Raising a lower bound a few operators at a time: the π electrons of the radical C=C[CH]O

The radical C₃H₅O (SMILES C=C[CH]O, with its heavy atoms numbered from the left). Bond lengths in Å: C1–C2 1.37; C2–C3 1.38. We keep 5 electrons in 4 atom-centred combinations of ROHF/cc-pVDZ orbitals of the doublet, and freeze the other 26. They are 1 = p(C1), 2 = p(C2), 3 = p(C3), 4 = p(O).

Let a_p and b_p remove an up and a down electron from orbital p, and E_pq = a_p†a_q + b_p†b_q. Then H = Σ h_pq E_pq + ½ Σ (pq|rs) (E_pq E_rs − δ_qr E_ps) is defined by these rounded integrals, with h_pq = h_qp and (pq|rs) = (qp|rs) = (rs|pq). Any others are set to zero. That can drop small repulsion integrals. With that and the rounding, this H is only a model of the active space. Energies are in millihartree.
h11 = −1181, h22 = −1437, h33 = −1557, h44 = −1925, h12 = −126, h13 = 6, h14 = 1, h23 = −130, h24 = 8, h34 = −119
(11|11) = 564, (11|22) = 321, (11|33) = 206, (11|44) = 141, (22|22) = 620, (22|33) = 332, (22|44) = 211, (33|33) = 603, (33|44) = 335, (44|44) = 785
(12|12) = 6, (23|23) = 7, (34|34) = 4
(11|12) = −3, (11|13) = 7, (11|14) = −2, (11|23) = −6, (11|24) = 2, (11|34) = −3, (22|12) = −8, (22|13) = 2, (22|23) = −12, (22|24) = 6, (22|34) = −5, (33|12) = −6, (33|13) = 9, (33|23) = −8, (33|34) = −2, (44|12) = −4, (44|13) = 2, (44|23) = −5, (44|24) = 4, (44|34) = −3

E₀ is the lowest energy of this finite-basis H for 5 electrons with total spin 1/2. ⟨H⟩ is linear in the moments γ_pq = ⟨E_pq⟩ and Γ(pq|rs) = ⟨E_pq E_rs⟩ − δ_qr γ_ps, the spin-free one- and two-electron reduced density matrices (RDMs). As H is real, we can take the state to be real, with γ_pq = γ_qp and Γ(pq|rs) = Γ(rs|pq) = Γ(qp|sr). Minimizing ⟨H⟩ over all values of the moments that meet a chosen set of necessary conditions is a semidefinite program, and gives a lower bound (the variational 2-RDM method, or bootstrap).

Our operators are the excitations E_pq, the triplet excitations M_pq = √6 b_p†a_q, the singlet pairs S_pq = b_q a_p + b_p a_q, the triplet pairs T_pq = √6 a_q a_p, the hole pairs S† and T†, and c_p = √2 a_p and c†. The square roots only clear fractions. Averaging a state over all directions of its spin leaves γ and Γ unchanged, so we always do so, for trial states too. Then γ and Γ determine the averages of our operators' products. Normal ordering gives
⟨E_pq†E_rs⟩ = δ_pr γ_qs + Γ(qp|rs)
⟨M_pq†M_rs⟩ = 3δ_pr γ_qs − Γ(qp|rs) − 2Γ(qs|rp)
⟨S_pq†S_rs⟩ = Γ(pr|qs) + Γ(ps|qr)
⟨T_pq†T_rs⟩ = Γ(pr|qs) − Γ(ps|qr)
For holes, add 2δ_pq w_rs + 2δ_rs w_pq − δ_ps w_rq − δ_rq w_ps to each Γ(pq|rs), where w = δ − γ.

The N-representability conditions that we impose are:
- Sum rules, two for the number of electrons and one for the total spin: Σ γ_pp = 5, Σ_r Γ(pq|rr) = 4γ_pq and Σ Γ(pq|qp) = −4.
- Box bounds: 0 ≤ γ_pp ≤ 2, 0 ≤ Γ(pp|qq) ≤ 4, and any other γ is within ±1 and Γ within ±2.
- ⟨A†A⟩ ≥ 0 for each single operator A above.
- The square O†O has ⟨O†O⟩ ≥ 0 for every real combination O of the operators in a chosen basis, so that their moment matrix ⟨A†B⟩ is positive semidefinite. It has a block for each type of operator, and the constant 1 counts as type E. Complete blocks give the P (S, T), Q (S†, T†) and G (E, M) conditions.

This H is small enough to diagonalize, so we do that first. To make a trial state, we take the main kets of the exact lowest state, and optimize and round their amplitudes. This trial state, which we don't normalize, gives an upper bound. In its kets, pq creates the singlet pair a_p†b_q† + a_q†b_p†, pp creates a_p†b_p†, and a lone p creates a_p†.
ψ = 50|22 44 1⟩ + 47|23 44 1⟩ − 42|11 44 3⟩ − 42|12 44 3⟩ − 38|22 44 3⟩ + 37|33 44 1⟩ + 28|12 33 4⟩ − 24|11 44 2⟩ + 16|11 33 4⟩ + 16|33 44 2⟩ + 15|22 34 1⟩ + 13|14 33 2⟩ + 12|22 33 4⟩ − 7|11 34 2⟩ + 3|11 23 4⟩ − 3|13 22 4⟩ + 3|22 33 1⟩ − 2|11 33 2⟩
Its energy is U ≈ −5333.244, and its correlation energy, counted from the determinant of its most occupied natural orbitals, is 35. The orbitals hold 1.04, 1.06, 1.01 and 1.90 electrons, each rounded separately. By the gap we mean U minus the lower bound, and by a gain or loss a rise or fall of the lower bound. We also solve with complete blocks beforehand, and use that bound and E₀ to judge our progress and decide when to stop.

We start with the operators that act only within orbitals {1, 4} or {2, 3}:
Complete blocks: c, c†
Block E: 1, E11, E14, E22, E23, E32, E33, E41, E44
Block M: M11, M14, M22, M23, M32, M33, M41, M44
Block S: all but S12, S13, S24 and S34
Block S†: all but S12†, S13†, S24† and S34†
Block T: T14, T23
Block T†: T14†, T23†
The bound is then −5562.5.

At each step we look for single operators or small groups that would rule out the current minimizer, and shortlist them, mainly by cheap estimates that use ψ. We try each candidate by solving again, and keep the one that raises the bound most per operator. Those that we show or work through are picked afterwards: the winner, and a sample that favours large gains and violations. Choices are made before rounding, and ties or very near ties are broken arbitrarily. Gains, losses and computed bounds follow from the rounded gaps, so a very small gain or loss shows as zero. Moments, matrix entries, weights and other diagnostics are each rounded from unrounded values, so they can disagree in the last digits, or show as zero when small. Numbers are computed in floating point unless they are called proved. Proved bounds are rounded outwards, and the windows between them come from the printed numbers, as do percentages. By the minimizer we mean the optimal moments, taken near their analytic centre if they aren't unique.

In tables, O combines the new operators, and perhaps some already in the basis, so that its square has a negative average at the minimizer.

Steps 1 to 3, showing only what we keep:
step | gap | add | O | ⟨O†O⟩ | in ψ | gain
1 | 229.3 | S13 | S11 + 0.9 S13 | −6.4 | 0.95 | 44.4
2 | 184.9 | E21 | E21 − 0.8 E22 | −3.7 | 0.58 | 31.0
3 | 153.9 | E12 | E12 − 0.9 E11 | −1.2 | 0.45 | 63.2

The dual solution is a certificate: it writes ⟨H⟩ as the bound plus nonnegative terms, such as weighted squares. A term's slack is its value in ψ, so the slacks add up to the gap and show where the bound, or ψ, falls short. In a tight certificate, an operator's square can therefore have a large weight only if the operator nearly annihilates ψ. A certificate's split into squares isn't unique, so squares that we quote in different places can come from different splits.

Step 4. The gap is 90.7. We try 33 candidates, and show 6.
Terms with most slack, taking at most one from each block: 8.0(2 + Γ(22|24)) has 15; the square of E21 − 0.85 E22 + 0.47 E11 − 0.75 + … with weight 23 has 10; 4.0(2 − Γ(24|33)) has 9.
The off-diagonal moments that lower the minimizer's energy most, relative to ψ, are Γ(22|24) = −2 (−0.11 in ψ; coefficient 12 in ⟨H⟩, counting every term with this moment), γ34 = 0.39 (0.32 in ψ; coefficient −238 in ⟨H⟩) and γ12 = 0.69 (0.62 in ψ; coefficient −252 in ⟨H⟩).
add | O | ⟨O†O⟩ | in ψ | gain
E24, E42, E43 | E22 − E33 + 0.9 E42 + 0.8 E24 − 0.8 E43 | −19 | 1.9 | 52.9
E42 | E42 − 0.8 E33 + 0.6 E44 | −5.5 | 0.50 | 34.6
M34 | M33 − M34 | −9.2 | 4.5 | 8.2
M42 | M42 − M44 | −10 | 0.5 | 32.6
S24† | S24† + S44† | −6.9 | 0.12 | 22.3
T13 | T23 − 0.5 T13 | −0.22 | 0.23 | 0.7
We keep E42, which moves an electron from p(C2) to p(O).

If a square averages to −v at the minimizer, forcing it up to zero should raise the bound by about kv²/2, where k is its stiffness. A new operator often gains more than that, since it allows other squares too. One extra solve gives the stiffness of every square: 1/k = gᵀ(∇²Φ)⁻¹g, where g is the gradient of that average with respect to the independent moments, and Φ = −μ Σ log det is the interior-point solver's barrier, summed over the blocks and scalar inequalities, at the central path's point with μ = gap/200. These estimates can be a poor guide, so we leave them out at steps where box bounds account for much of the gap.

Step 5. The gap is 56.1. We try 26 candidates, and show 12.
Terms with most slack: the square of E22 − 0.75 E21 + 0.63 E42 − 0.33 E23 + … with weight 40 has 13; the square of S14† + 0.77 S22† + 0.75 S11† − 0.16 S33† + … with weight 10 has 6; 4.0(2 − Γ(22|34)) has 6.
(a) The minimizer has Γ(33|34) = −2 (0.23 in ψ; coefficient −4 in ⟨H⟩), γ33 = 0.99, γ34 = 0.39, γ44 = 1.85, Γ(33|33) = 0.23, Γ(33|44) = 1.75 and Γ(34|43) = −0.91. For O = S34† + 0.9 S33†,
⟨O†O⟩ = [2 − γ33 − γ44 + Γ(33|44) + Γ(34|43)] + 0.81[4 − 4γ33 + 2Γ(33|33)] + 1.8[2Γ(33|34) − 2γ34] = 0.00 + 0.41 − 8.60 = −8.19, against 0.18 in ψ.
Adding S34† would give the enlarged matrix the lowest eigenvalue −4.7, whose eigenvector's square has stiffness 1.1, which suggests a gain of 12. It gains 8.3.
(b) The minimizer has Γ(22|34) = 2 (0.39 in ψ; coefficient −10 in ⟨H⟩), Γ(22|22) = 0.35, Γ(22|23) = 0.37, Γ(22|24) = −0.24, Γ(22|33) = 0.93, Γ(22|44) = 1.96, Γ(23|32) = 0.41, Γ(23|42) = −0.23 and Γ(24|42) = −0.93. For O = S23 − S24 − 0.7 S22,
⟨O†O⟩ = [Γ(22|33) + Γ(23|32)] + [Γ(22|44) + Γ(24|42)] + 0.98Γ(22|22) − 2[Γ(22|34) + Γ(23|42)] − 2.8Γ(22|23) + 2.8Γ(22|24) = 1.34 + 1.03 + 0.34 − 3.54 − 1.04 − 0.67 = −2.54, against 1.1 in ψ.
Adding S24 would give eigenvalue −1.1 and stiffness 0.94, so we expect 0.6. It gains 6.9.
(c) For O = M43 − 0.9 M33,
⟨O†O⟩ = [3γ33 − 2Γ(33|44) − Γ(34|43)] + 0.81[3γ33 − 3Γ(33|33)] + 5.4Γ(33|34) = 0.38 + 1.85 − 10.80 = −8.57, against 3.2 in ψ.
Adding M43 would give eigenvalue −5.3 and stiffness 0.25, so we expect 3.5. It gains 5.9.
Gains from other candidates: E34 → 9.6; E43 → 14.3; M21 → 2.0; M31 → 2.0; M34 → 3.2; S34 → 3.4; T24 → 4.2; T12† → 0.0; T24† → 3.1.
We keep E43, which moves an electron from p(C3) to p(O).

Step 6. The gap is 41.8. We try 28 candidates, and show 13.
Terms with most slack: the square of E21 − 0.88 E22 − 0.54 E42 − 0.95 + … with weight 24 has 11; the square of S22† + 0.96 S11† + 0.82 S14† + 0.17 S23† + … with weight 6.1 has 7.
(a) The minimizer has Γ(13|41) = −0.41 (−0.08 in ψ; coefficient 0 in ⟨H⟩). For A = S13† and B = S14†,
⟨A†A⟩ = 2 − γ11 − γ33 + Γ(11|33) + Γ(13|31) = 0.02
⟨A†B⟩ = −γ34 + Γ(11|34) + Γ(13|41) = −0.38, ⟨B†B⟩ = 2 − γ11 − γ44 + Γ(11|44) + Γ(14|41) = 0.05
So O = A + B has ⟨O†O⟩ = −0.69, against 0.11 in ψ.
Adding S13† would give eigenvalue −0.40 and stiffness 30, so we expect 2.4. It gains 3.5.
(b) The minimizer has Γ(12|12) = −0.12 (0.16 in ψ; coefficient 6 in ⟨H⟩), Γ(11|11) = 0.28, Γ(11|12) = 0.40, Γ(11|22) = 1.00, Γ(12|21) = 0.16, Γ(12|22) = 0.37 and Γ(22|22) = 0.34. For O = S11 − 0.9 S12 + 0.9 S22,
⟨O†O⟩ = 2Γ(11|11) + 0.81[Γ(11|22) + Γ(12|21)] + 1.62Γ(22|22) − 3.6Γ(11|12) + 3.6Γ(12|12) − 3.24Γ(12|22) = 0.56 + 0.94 + 0.55 − 1.44 − 0.43 − 1.20 = −1.02, against 0.32 in ψ.
Adding S12 would give eigenvalue −0.49 and stiffness 2.9, so we expect 0.3. It gains 12.1.
Gains from other candidates: E24 → 4.0; E24 and E34 → 6.2; M21 → 2.5; M31 → 3.3; M34 → 0.1; M43 → 6.8; S12† → 9.7; S12† and S34† → 13.6; S24† → 1.8; S34† → 2.1; T34† → 0.0.
We keep S12, which takes a singlet pair from p(C1) and p(C2).

Step 7. The gap is 29.71. We try 28 candidates, and show 10.
Slack in each block or other part of the certificate, leaving out any that rounds to zero: E 12.2, M 7.1, S 4.1, S† 0.8, T† 0.1, c 4.0, c† 1.4.
Terms with most slack: the square of E11 + 0.36 E21 − 0.29 E33 − 1.32 + … with weight 164 has 5; the square of c2 − 0.85 c3 − 0.68 c1 + 0.3 c4 with weight 22 has 4.0.
(a) The minimizer has Γ(23|43) = 0.30 (0.11 in ψ; coefficient 0 in ⟨H⟩), γ22 = 1.05, γ33 = 1.01, γ44 = 1.85, Γ(22|44) = 1.94, Γ(24|42) = −0.97 and Γ(33|33) = 0.24. For O = S24† − 0.7 S33†,
⟨O†O⟩ = [2 − γ22 − γ44 + Γ(22|44) + Γ(24|42)] + 0.49[4 − 4γ33 + 2Γ(33|33)] − 2.8Γ(23|43) = 0.07 + 0.22 − 0.84 = −0.55, against 0.053 in ψ.
Adding S24† would give eigenvalue −0.53 and stiffness 16, so we expect 2.2. It gains 2.66.
(b) The minimizer has Γ(13|44) = −0.54 (−0.05 in ψ; coefficient 4 in ⟨H⟩) and Γ(33|34) = 0.41 (0.23 in ψ; coefficient −4 in ⟨H⟩). For A = M43, B = M41 and C = M33,
⟨A†A⟩ = 3γ33 − 2Γ(33|44) − Γ(34|43) = 0.28
⟨A†B⟩ = 3γ13 − 2Γ(13|44) − Γ(14|43) = 0.59, ⟨B†B⟩ = 3γ11 − 2Γ(11|44) − Γ(14|41) = 0.30
⟨A†C⟩ = −3Γ(33|34) = −1.24, ⟨B†C⟩ = −2Γ(13|34) − Γ(14|33) = 0.34, ⟨C†C⟩ = 3γ33 − 3Γ(33|33) = 2.29
So O = A − 0.7B + 0.5C has ⟨O†O⟩ = −1.3, against 0.16 in ψ.
Adding M43 would give eigenvalue −1.3 and stiffness 3.7, so we expect 3.1. It gains 9.71.
Gains from other candidates: E34 → 5.39; M12 → 1.06; M31 → 2.75; M42 → 3.55; S24 → 2.77; S13† → 4.65; T12† → 0.51; T34† → 0.42.
We keep M43, which moves an electron from p(C3) to p(O) and flips its spin. The operator M43 + 0.3 M33 puts an electron into the combination of orbitals φ4 + 0.3φ3 (where φ_p is orbital p), which already holds 2.00 electrons. So its square averages to only 0.0067 in ψ, against 0.22 for M43 alone. The new certificate has M43 in the square of M43 + 0.46 M33 + 0.12 M23 + 0.07 M22 + …, with weight 48, and its cross terms with M43 supply −6.5 of the coefficient −10 of Γ(22|34) in ⟨H⟩.

Step 8. The gap is 20.00. We try 28 candidates, and show 9.
Slack by part: single operators 0.1, E 8.3, M 4.4, S 4.2, S† 0.6, T† 0.1, c 2.1, c† 0.2.
(a) The minimizer has Γ(13|32) = −0.58 (−0.32 in ψ; coefficient 0 in ⟨H⟩). For A = M21, B = M22, C = M33 and D = M41,
⟨A†A⟩ = 3γ11 − 2Γ(11|22) − Γ(12|21) = 1.17
⟨A†B⟩ = 3γ12 − 3Γ(12|22) = 1.02, ⟨B†B⟩ = 3γ22 − 3Γ(22|22) = 2.06
⟨A†C⟩ = −Γ(12|33) − 2Γ(13|32) = 0.51, ⟨B†C⟩ = −Γ(22|33) − 2Γ(23|32) = −1.36, ⟨C†C⟩ = 3γ33 − 3Γ(33|33) = 2.19
⟨A†D⟩ = −2Γ(11|24) − Γ(12|41) = 0.37, ⟨B†D⟩ = −2Γ(12|24) − Γ(14|22) = 0.09, ⟨C†D⟩ = −2Γ(13|34) − Γ(14|33) = −0.12, ⟨D†D⟩ = 3γ11 − 2Γ(11|44) − Γ(14|41) = 0.29
So O = A − 0.8B − 0.7C − 0.7D has ⟨O†O⟩ = −0.70, against 0.65 in ψ.
Adding M21 would give eigenvalue −0.43 and stiffness 27, so we expect 2.5. It gains 5.18.
(b) The minimizer has Γ(13|41) = −0.16 (−0.08 in ψ; coefficient 0 in ⟨H⟩), Γ(13|31) = −0.90 (−0.77 in ψ; coefficient 0 in ⟨H⟩), Γ(12|31) = −0.48 (−0.40 in ψ; coefficient 0 in ⟨H⟩), γ11 = 1.08, Γ(12|21) = 0.14, Γ(12|41) = 0.13 and Γ(14|41) = −1.04. For O = E31 + 0.9 E41 + 0.3 E21,
⟨O†O⟩ = [γ11 + Γ(13|31)] + 0.81[γ11 + Γ(14|41)] + 0.09[γ11 + Γ(12|21)] + 1.8Γ(13|41) + 0.6Γ(12|31) + 0.54Γ(12|41) = 0.180 + 0.032 + 0.110 − 0.288 − 0.288 + 0.070 = −0.184, against 0.057 in ψ.
Adding E31 would give eigenvalue −0.16 and stiffness 46, so we expect 0.59. It gains 4.80.
Gains from other candidates: E24 → 2.63; E34 → 1.82; M34 → 0.48; S24 → 2.36; S34 → 2.34; S13† → 4.03; T34† → 0.10.
We keep M21, which moves an electron from p(C1) to p(C2) and flips its spin.

Step 9. The gap is 14.82. We try 26 candidates, and show 10.
Slack by part: E 7.1, M 4.7, S 2.1, S† 0.9.
Terms with most slack: the square of E11 + 0.66 E22 + 0.25 E32 − 1.94 + … with weight 222 has 3.3; the square of M22 − 0.99 M23 − 0.48 M21 + 0.32 M11 + … with weight 15 has 3.1.
(a) The minimizer has γ34 = 0.36 (0.32 in ψ; coefficient −238 in ⟨H⟩) and γ44 = 1.86 (1.90 in ψ). For A = M43, B = M44, C = M34 and D = M33,
⟨A†A⟩ = 3γ33 − 2Γ(33|44) − Γ(34|43) = 0.274
⟨A†B⟩ = 3γ34 − 3Γ(34|44) = 0.0480, ⟨B†B⟩ = 3γ44 − 3Γ(44|44) = 0.424
⟨A†C⟩ = −3Γ(34|34) = 0.005, ⟨B†C⟩ = −3Γ(34|44) = −1.047, ⟨C†C⟩ = 3γ44 − 2Γ(33|44) − Γ(34|43) = 2.848
⟨A†D⟩ = −3Γ(33|34) = −0.720, ⟨B†D⟩ = −Γ(33|44) − 2Γ(34|43) = −0.150, ⟨C†D⟩ = 3γ34 − 3Γ(33|34) = 0.375, ⟨D†D⟩ = 3γ33 − 3Γ(33|33) = 2.16
So O = A − 0.9B − 0.4C + 0.33D has ⟨O†O⟩ = −0.021, against 0.036 in ψ.
Adding M34 would give eigenvalue −0.052 and stiffness 460, so we expect 0.62. It gains 0.78.
(b) The minimizer has γ13 = −0.08 (−0.03 in ψ; coefficient 12 in ⟨H⟩) and γ11 = 1.08 (1.04 in ψ). For A = S13†, B = S11† and C = S33†,
⟨A†A⟩ = 2 − γ11 − γ33 + Γ(11|33) + Γ(13|31) = 0.13
⟨A†B⟩ = −2γ13 + 2Γ(11|13) = 0.27, ⟨B†B⟩ = 4 − 4γ11 + 2Γ(11|11) = 0.23
⟨A†C⟩ = −2γ13 + 2Γ(13|33) = 0.21, ⟨B†C⟩ = 2Γ(13|13) = −0.02, ⟨C†C⟩ = 4 − 4γ33 + 2Γ(33|33) = 0.56
So O = A − 0.7B − 0.3C has ⟨O†O⟩ = −0.22, against 0.005 in ψ.
Adding S13† would give eigenvalue −0.17 and stiffness 25, so we expect 0.36. It gains 1.93.
Gains from other candidates: E24 → 2.32; E31 → 3.04; M13 → 0.13; M42 → 1.95; S24 → 1.81; S34 → 0.61; S12† → 2.99; S34† → 1.92.
We keep E31, which moves an electron from p(C1) to p(C3). The operator E31 + 3.1 E41 puts an electron into the combination of orbitals φ3 + 3.1φ4, which already holds 2.00 electrons. So its square averages to only 0.029 in ψ, against 0.27 for E31 alone. The new certificate has E31 in the square of E31 − 0.51 E11 − 0.46 E32 + 0.37 E41 + …, with weight 22.

Step 10. The gap is 11.78. We try 23 candidates, and show 11.
(a) The minimizer has Γ(22|34) = 0.447 (0.39 in ψ; coefficient −10 in ⟨H⟩), γ22 = 1.055, Γ(22|33) = 0.88, Γ(22|44) = 1.963, Γ(23|32) = 0.15, Γ(23|42) = −0.356 and Γ(24|42) = −0.943. For O = M42 + 0.4 M32,
⟨O†O⟩ = [3γ22 − 2Γ(22|44) − Γ(24|42)] + 0.16[3γ22 − 2Γ(22|33) − Γ(23|32)] − 0.8[2Γ(22|34) + Γ(23|42)] = 0.182 + 0.201 − 0.430 = −0.047, against 0.011 in ψ.
Adding M42 would give eigenvalue −0.088 and stiffness 99, so we expect 0.38. It gains 1.09.
(b) The minimizer has Γ(23|24) = −0.11 (−0.06 in ψ; coefficient 0 in ⟨H⟩) and Γ(22|22) = 0.38 (0.42 in ψ). For A = S22, B = S33, C = S34 and D = S12,
⟨A†A⟩ = 2Γ(22|22) = 0.76
⟨A†B⟩ = 2Γ(23|23) = 0.285, ⟨B†B⟩ = 2Γ(33|33) = 0.53
⟨A†C⟩ = 2Γ(23|24) = −0.229, ⟨B†C⟩ = 2Γ(33|34) = 0.472, ⟨C†C⟩ = Γ(33|44) + Γ(34|43) = 0.95
⟨A†D⟩ = 2Γ(12|22) = 0.66, ⟨B†D⟩ = 2Γ(13|23) = −0.01, ⟨C†D⟩ = Γ(13|24) + Γ(14|23) = −0.01, ⟨D†D⟩ = Γ(11|22) + Γ(12|21) = 1.12
So O = A − B + 0.7C − 0.5D has ⟨O†O⟩ = −0.18, against 0.076 in ψ.
Adding S34 would give eigenvalue −0.10 and stiffness 130, so we expect 0.65. It gains 1.31.
(c) The minimizer has γ11 = 1.087 (1.04 in ψ), γ12 = 0.631, Γ(11|11) = 0.287, Γ(11|12) = 0.350, Γ(11|22) = 1.00 and Γ(12|21) = 0.12. For O = S11† + 0.5 S12†,
⟨O†O⟩ = [4 − 4γ11 + 2Γ(11|11)] + 0.25[2 − γ11 − γ22 + Γ(11|22) + Γ(12|21)] + [2Γ(11|12) − 2γ12] = 0.226 + 0.245 − 0.562 = −0.091, against 0.016 in ψ.
Adding S12† would give eigenvalue −0.14 and stiffness 290, so we expect 2.8. It gains 3.69.
Gains from other candidates: E24 → 1.57; M12 → 0.80; M13 → 0.59; M31 → 0.12; M34 → 0.83; S24† → 0.33; S34† → 1.56; T13† → 0.09.
We keep S12†, which puts a singlet pair into p(C1) and p(C2). The new certificate has S12† in the square of S11† + 0.86 S12† + 0.54 S22† − 0.22 S14† + …, with weight 41, and its cross terms with S12† supply −217 of the coefficient −252 of γ12 in ⟨H⟩.

Step 11. The gap is 8.09. We try 23 candidates, and show 10.
Slack by part: E 3.5, M 1.7, S 1.9, S† 1.0.
Off the diagonal, the energy is lowered most by γ34 = 0.344 (0.319 in ψ; coefficient −238 in ⟨H⟩), γ12 = 0.627 (0.623 in ψ; coefficient −252 in ⟨H⟩), Γ(22|24) = −0.16 (−0.11 in ψ; coefficient 12 in ⟨H⟩) and γ24 = −0.216 (−0.185 in ψ; coefficient 16 in ⟨H⟩).
add | lowest eigenvector of the enlarged matrix | eigenvalue −v | eigenvector's square in ψ | k | kv²/2 | gain
E13 | 0.7 E13 + 0.4 E23 + 0.3 E41 − 0.3 E42 + … | −0.068 | 0.0073 | 220 | 0.51 | 1.97
M24 | 0.7 M43 + 0.4 M33 + 0.3 M24 − 0.3 M41 + … | −0.060 | 0.038 | 250 | 0.45 | 0.82
M31 | 0.6 M41 − 0.3 M32 + 0.3 M33 + 0.3 M31 + … | −0.025 | 0.021 | 470 | 0.15 | 0.21
M42 | 0.7 M42 − 0.5 M41 − 0.3 M23 + 0.2 M22 + … | −0.088 | 0.046 | 150 | 0.58 | 0.92
S34 | 0.6 S22 − 0.5 S33 + 0.4 S34 − 0.4 S12 + … | −0.085 | 0.0094 | 150 | 0.54 | 0.74
S13† | 0.7 S13† + 0.5 S12† − 0.3 S44† + 0.3 S22† + … | −0.071 | 0.0025 | 300 | 0.76 | 1.54
S24† | 0.7 S24† + 0.5 S14† + 0.3 S22† + 0.3 S11† + … | −0.065 | 0.0037 | 720 | 1.5 | 1.85
S34† | 0.7 S34† + 0.5 S22† + 0.4 S12† + 0.2 S44† + … | −0.10 | 0.011 | 88 | 0.44 | 1.47
T12†, T24† | 0.6 T24† + 0.5 T14† − 0.4 T12† + 0.4 T23† | −0.053 | 0.017 | 390 | 0.55 | 0.77
T24† | 0.9 T24† + 0.4 T14† + 0.2 T23† | −0.012 | 0.0054 | 1800 | 0.13 | 0.20
We keep E13, which moves an electron from p(C3) to p(C1).

Step 12. The gap is 6.12. We try 22 candidates, and show 8.
add | eigenvector | −v | in ψ | k | kv²/2 | gain
E24 | 0.6 E22 + 0.4 E24 − 0.3 E43 − 0.3 E44 + … | −0.056 | 0.020 | 530 | 0.83 | 1.71
M12, M42 | 0.6 M42 − 0.4 M12 − 0.4 M23 − 0.4 M43 + … | −0.15 | 0.039 | 51 | 0.57 | 1.11
M13 | 0.6 M43 + 0.5 M23 + 0.3 M33 + 0.3 M13 + … | −0.054 | 0.039 | 180 | 0.26 | 0.41
M34 | 0.6 M43 − 0.5 M44 − 0.4 M41 − 0.2 M34 + … | −0.045 | 0.018 | 690 | 0.70 | 0.85
M42 | 0.7 M42 − 0.4 M43 − 0.3 M41 − 0.3 M23 + … | −0.076 | 0.032 | 180 | 0.52 | 0.94
S24 | 0.8 S22 − 0.4 S23 + 0.3 S24 − 0.3 S11 + … | −0.055 | 0.017 | 390 | 0.59 | 1.00
S24† | 0.7 S24† + 0.5 S14† + 0.3 S22† − 0.3 S44† + … | −0.056 | 0.0007 | 740 | 1.2 | 1.42
S34† | 0.7 S34† + 0.6 S22† + 0.2 S12† + 0.2 S44† + … | −0.10 | 0.007 | 110 | 0.55 | 1.46
We keep E24, which moves an electron from p(O) to p(C2).

Step 13. The gap is 4.41. We try 15 candidates, and show 8.
Terms with most slack: the square of E22 + 0.99 E11 − 0.54 E23 − 1.52 + … with weight 115 has 1.1; the square of M43 + 0.48 M22 + 0.4 M33 − 0.4 M21 + … with weight 17 has 0.6; the square of S12 − 0.97 S22 − 0.79 S11 + 0.5 S23 + … with weight 26 has 0.5.
(a) The minimizer has Γ(12|44) = 1.154 (1.178 in ψ; coefficient −8 in ⟨H⟩) and Γ(23|44) = 1.236 (1.260 in ψ; coefficient −10 in ⟨H⟩). For A = M42, B = M41 and C = M43,
⟨A†A⟩ = 3γ22 − 2Γ(22|44) − Γ(24|42) = 0.179
⟨A†B⟩ = 3γ12 − 2Γ(12|44) − Γ(14|42) = 0.162, ⟨B†B⟩ = 3γ11 − 2Γ(11|44) − Γ(14|41) = 0.24
⟨A†C⟩ = 3γ23 − 2Γ(23|44) − Γ(24|43) = 0.145, ⟨B†C⟩ = 3γ13 − 2Γ(13|44) − Γ(14|43) = −0.051, ⟨C†C⟩ = 3γ33 − 2Γ(33|44) − Γ(34|43) = 0.23
So O = A − 0.7B − 0.7C has ⟨O†O⟩ = −0.070, against 0.021 in ψ.
Adding M42 would give eigenvalue −0.059 and stiffness 150, so we expect 0.26. It gains 0.33.
(b) The minimizer has Γ(12|44) = 1.154 (1.178 in ψ; coefficient −8 in ⟨H⟩) and Γ(22|44) = 1.964 (1.989 in ψ). For A = S14†, B = S24† and C = S33†,
⟨A†A⟩ = 2 − γ11 − γ44 + Γ(11|44) + Γ(14|41) = 0.013
⟨A†B⟩ = −γ12 + Γ(12|44) + Γ(14|42) = −0.060, ⟨B†B⟩ = 2 − γ22 − γ44 + Γ(22|44) + Γ(24|42) = 0.079
⟨A†C⟩ = 2Γ(13|43) = −0.05, ⟨B†C⟩ = 2Γ(23|43) = 0.20, ⟨C†C⟩ = 4 − 4γ33 + 2Γ(33|33) = 0.52
So O = A + B − 0.3C has ⟨O†O⟩ = −0.071, against 0.0030 in ψ.
Adding S24† would give eigenvalue −0.040 and stiffness 960, so we expect 0.77. It gains 0.92.
Gains from other candidates: E34 → 0.82; M24 → 0.32; M31 → 0.09; M34 → 0.16; S34 → 0.52; T24† → 0.17.
We keep S24†, which puts a singlet pair into p(C2) and p(O). The new certificate has S24† in the square of S24† + 0.54 S14† − 0.31 S22† − 0.024 S12† + …, with weight 31, and its cross terms with S24† supply 1.5 of the coefficient 2 of γ14 in ⟨H⟩.

Step 14. The gap is 3.49. We try 19 candidates.
Slack by part: E 2.29, M 0.25, S 0.43, S† 0.52.
As a check, we then solve for each operator not yet in block E, with these gains: E34 → 0.40.
And for each not yet in block M: M12 → 0.27; M13 → 0.02; M24 → 0.03; M31 → 0.01; M34 → 0.04; M42 → 0.17.
And for each not yet in block S: S24 → 0.05; S34 → 0.26.
And for each not yet in block S†: S13† → 0.38; S34† → 0.48.
The same check in block T† gives only gains that round to zero.
The best of these is also the best of our candidates. We keep S34†, which puts a singlet pair into p(C3) and p(O). The operator S34† + 0.3 S33† puts an electron into the combination of orbitals φ4 + 0.3φ3, which already holds 2.00 electrons. So its square averages to only 0.00071 in ψ, against 0.062 for S34† alone. The new certificate has S34† in the square of S34† + 0.57 S33† + 0.4 S23† + 0.37 S44† + …, with weight 47, and its cross terms with S34† supply −178 of the coefficient −238 of γ34 in ⟨H⟩.

Step 15. The gap is 3.01. We try 20 candidates, and show 10.
(a) The minimizer has Γ(14|32) = −0.143 (−0.132 in ψ; coefficient 0 in ⟨H⟩) and Γ(12|33) = 0.638 (0.650 in ψ; coefficient −12 in ⟨H⟩). For A = S13†, B = S24†, C = S23† and D = S12†,
⟨A†A⟩ = 2 − γ11 − γ33 + Γ(11|33) + Γ(13|31) = 0.186
⟨A†B⟩ = Γ(12|34) + Γ(14|32) = 0.0694, ⟨B†B⟩ = 2 − γ22 − γ44 + Γ(22|44) + Γ(24|42) = 0.092
⟨A†C⟩ = −γ12 + Γ(12|33) + Γ(13|32) = −0.300, ⟨B†C⟩ = −γ34 + Γ(22|34) + Γ(23|42) = −0.298, ⟨C†C⟩ = 2 − γ22 − γ33 + Γ(22|33) + Γ(23|32) = 0.991
⟨A†D⟩ = −γ23 + Γ(11|23) + Γ(12|31) = −0.375, ⟨B†D⟩ = −γ14 + Γ(12|24) + Γ(14|22) = −0.053, ⟨C†D⟩ = −γ13 + Γ(12|23) + Γ(13|22) = 0.268, ⟨D†D⟩ = 2 − γ11 − γ22 + Γ(11|22) + Γ(12|21) = 0.93
So O = A + 0.8B + 0.4C + 0.3D has ⟨O†O⟩ = −0.019, against 0.0080 in ψ.
Adding S13† would give eigenvalue −0.017 and stiffness 560, so we expect 0.08. It gains 0.36.
(b) The minimizer has Γ(12|44) = 1.162 (1.178 in ψ; coefficient −8 in ⟨H⟩) and γ11 = 1.049 (1.041 in ψ). For A = T14†, B = T24† and C = T12†,
⟨A†A⟩ = 6 − 3γ11 − 3γ44 + Γ(11|44) − Γ(14|41) = 0.162
⟨A†B⟩ = −3γ12 + Γ(12|44) − Γ(14|42) = −0.1201, ⟨B†B⟩ = 6 − 3γ22 − 3γ44 + Γ(22|44) − Γ(24|42) = 0.084
⟨A†C⟩ = −3γ24 + Γ(11|24) − Γ(12|41) = 0.296, ⟨B†C⟩ = 3γ14 + Γ(12|24) − Γ(14|22) = −0.202, ⟨C†C⟩ = 6 − 3γ11 − 3γ22 + Γ(11|22) − Γ(12|21) = 0.55
So O = A + 0.8B − 0.2C has ⟨O†O⟩ = −0.0082, against 0.010 in ψ.
Adding T12† and T24† would give eigenvalue −0.0059 and stiffness 1100, so we expect 0.02. They gain 0.02, and separately they gain 0.00 and 0.01.
Gains from other candidates: E34 → 0.30; M12 and M13 → 0.30; M12, M13 and M24 → 0.43; M12, M13 and M31 → 0.35; M13 → 0.01; M42 → 0.08; S24 → 0.05; S34 → 0.28.
We keep S13†, which puts a singlet pair into p(C1) and p(C3). The operator S13† + 3.1 S14† puts an electron into the combination of orbitals φ3 + 3.1φ4, which already holds 2.00 electrons. So its square averages to only 0.019 in ψ, against 0.20 for S13† alone. The new certificate has S13† in the square of S11† + 0.93 S14† + 0.83 S12† + 0.71 S13† + …, with weight 30, and its cross terms with S13† supply −39 of the coefficient −238 of γ34 in ⟨H⟩.

Step 16. The gap is 2.652. We try 18 candidates, and show 6.
Terms with most slack: the square of E11 + 0.73 E22 + 0.37 E32 − 1.62 + … with weight 177 has 1.0; the square of S22† + 0.56 S23† + 0.48 S12† − 0.43 S24† + … with weight 47 has 0.34; the square of S12 − 0.94 S11 − 0.86 S22 + 0.31 S23 + … with weight 20 has 0.30.
add | eigenvector | −v | in ψ | k | kv²/2 | gain
E34 | 0.7 E33 − 0.3 E32 + 0.3 E23 − 0.2 E34 + … | −0.0013 | 0.0030 | 31000 | 0.026 | 0.085
M12 | 0.7 M41 + 0.4 M22 + 0.4 M32 + 0.2 M12 + … | −0.0044 | 0.017 | 6800 | 0.066 | 0.085
M12, M13 | 0.5 M41 + 0.4 M22 + 0.4 M32 + 0.3 M12 + … | −0.010 | 0.013 | 4000 | 0.20 | 0.242
M24 | 0.6 M41 + 0.4 M43 + 0.3 M22 + 0.1 M24 + … | −0.0036 | 0.014 | 8500 | 0.055 | 0.072
M31 | 0.8 M41 + 0.3 M32 + 0.2 M22 + 0.1 M31 + … | −0.00086 | 0.0090 | 15000 | 0.006 | 0.015
S24, S34 | 0.6 S33 − 0.5 S23 − 0.4 S34 + 0.3 S22 + … | −0.010 | 0.0030 | 1800 | 0.090 | 0.220
We keep M12 and M13. The new certificate has M13 in the square of M41 + 0.56 M22 + 0.55 M32 − 0.5 M23 − 0.27 M13 + …, with weight 14, and its cross terms with M13 supply −7.5 of the coefficient −12 of Γ(12|33) in ⟨H⟩.

Step 17. The gap is 2.410. We try 9 candidates, and show 8.
add | eigenvector | −v | in ψ | k | kv²/2 | gain
E34 | 0.6 E33 − 0.4 E11 + 0.3 E31 − 0.2 E34 + … | −0.0018 | 0.0028 | 20000 | 0.032 | 0.082
M24 | 0.5 M41 + 0.4 M43 + 0.4 M22 + 0.1 M24 + … | −0.0040 | 0.011 | 14000 | 0.11 | 0.118
M24, M31 | 0.5 M22 − 0.4 M23 + 0.4 M32 − 0.4 M21 + … | −0.0065 | 0.015 | 5600 | 0.12 | 0.189
M31 | 0.4 M32 + 0.4 M22 − 0.4 M23 − 0.2 M31 + … | −0.0011 | 0.015 | 12000 | 0.007 | 0.023
M42 | 0.8 M42 − 0.5 M43 − 0.2 M41 − 0.2 M22 + … | −0.0042 | 0.0041 | 3900 | 0.034 | 0.122
S24 | 0.7 S22 − 0.5 S12 − 0.4 S23 + 0.05 S24 + … | −0.00016 | 0.0032 | 79000 | 0.001 | 0.004
S34 | 0.7 S33 + 0.4 S11 − 0.4 S23 − 0.3 S34 + … | −0.0064 | 0.0045 | 2000 | 0.041 | 0.053
T13† | 0.9 T14† + 0.3 T13† + 0.04 T23† | −0.0021 | 0.0010 | 6200 | 0.014 | 0.018
We keep M42, which moves an electron from p(C2) to p(O) and flips its spin. The operator M42 + 0.3 M32 puts an electron into the combination of orbitals φ4 + 0.3φ3, which already holds 2.00 electrons. So its square averages to only 0.0055 in ψ, against 0.14 for M42 alone. The new certificate has M42 in the square of M43 − 0.52 M42 + 0.36 M33 − 0.19 M32 + …, with weight 58, and its cross terms with M42 supply −182 of the coefficient −260 of γ23 in ⟨H⟩.

With 18 operators added, the bound is −5335.532 and the gap is 2.288. We stop here, because little is left to gain in this way.

To judge what completing one block would gain, we can add up kv²/2 over the negative eigenvectors that it would have at the last minimizer:
block | lowest eigenvalue | Σ kv²/2 | gain
E | −0.0019 | 0.053 | 0.109
M | −0.0083 | 0.20 | 0.271
S | −0.011 | 0.11 | 0.138
T | 0.053 | 0 | 0.000
T† | −0.0014 | 0.008 | 0.011
Completing every block, which gives all of P, Q and G, would leave a gap of 1.826. Adding the T1 and T2 conditions as well, ⟨O†O + OO†⟩ ≥ 0 for every cubic O, would leave 0.210.

A cheaper search takes the candidate with the highest score per operator at each step, without trying the others. Let −v be the lowest eigenvalue that the candidate's block would have at the minimizer, and s the average in ψ of that eigenvector's square. To offset the factors √6, we divide the violations in blocks M, T and T† by 3 before comparing them. From the same start, each score picks up to 13 operators, and stops sooner if it finds no candidate that fits. These are its picks, and the gap after each:
By the violation v: S12† → 214.2; S13 → 169.8; S24† → 147.3; S34† → 142.6; E42 → 122.9; S12 → 37.3; S13† → 28.34; E43 → 14.36; S24 → 11.54; S34 → 4.33; E31 → 4.09; E13 → 3.72; E12 → 3.50.
By the relative violation v/(v + s): T34† → 227.5; S12† → 212.5; T24† → 209.4; S12 → 128.2; S34† → 92.2; M42 → 65.4; S24† → 53.8; T13† → 53.8; S13† → 17.89; S13 → 6.77; S34 → 5.73; S24 → 4.19; E42 → 3.18.
By their product v²/(v + s): S12† → 214.2; S13 → 169.8; S24† → 147.3; S34† → 142.6; E42 → 122.9; S12 → 37.3; S13† → 28.34; S34 → 12.82; S24 → 6.54; E43 → 4.33; E31 → 4.09; E13 → 3.72; T34† → 2.806.
The search above left 3.49 after 13 operators.

The sum-of-squares certificate for the conditions that we chose, rounded to rational numbers and verified in exact arithmetic, proves E₀ ≥ −5335.533. These are some of its main squares:
weight | operator | slack
184 | E11 + 0.67 E22 + 0.34 E32 − 1.68 + … | 0.83
72 | S11† + 0.54 S12† − 0.25 S22† + 0.23 S13† + … | 0.14
71 | M43 − 0.43 M42 + 0.4 M33 − 0.27 M32 + … | 0.10
58 | S22† + 0.52 S12† + 0.41 S23† − 0.31 S24† + … | 0.22
48 | E42 + 0.76 E22 − 0.38 E23 − 0.72 + … | 0.09
19 | S22 − 0.93 S12 + 0.84 S11 − 0.48 S13 + … | 0.21
Since M42 puts an electron into the nearly full p(O), it nearly annihilates ψ, and its square averages to only 0.14 there.

With the trial state, we have proved −5335.533 ≤ E₀ ≤ −5333.243, a window of 2.290, or 6.5% of ψ's correlation energy. Our earlier diagonalization gave E₀ ≈ −5333.449, so the lower bound is off by 2.084 and the upper by 0.206.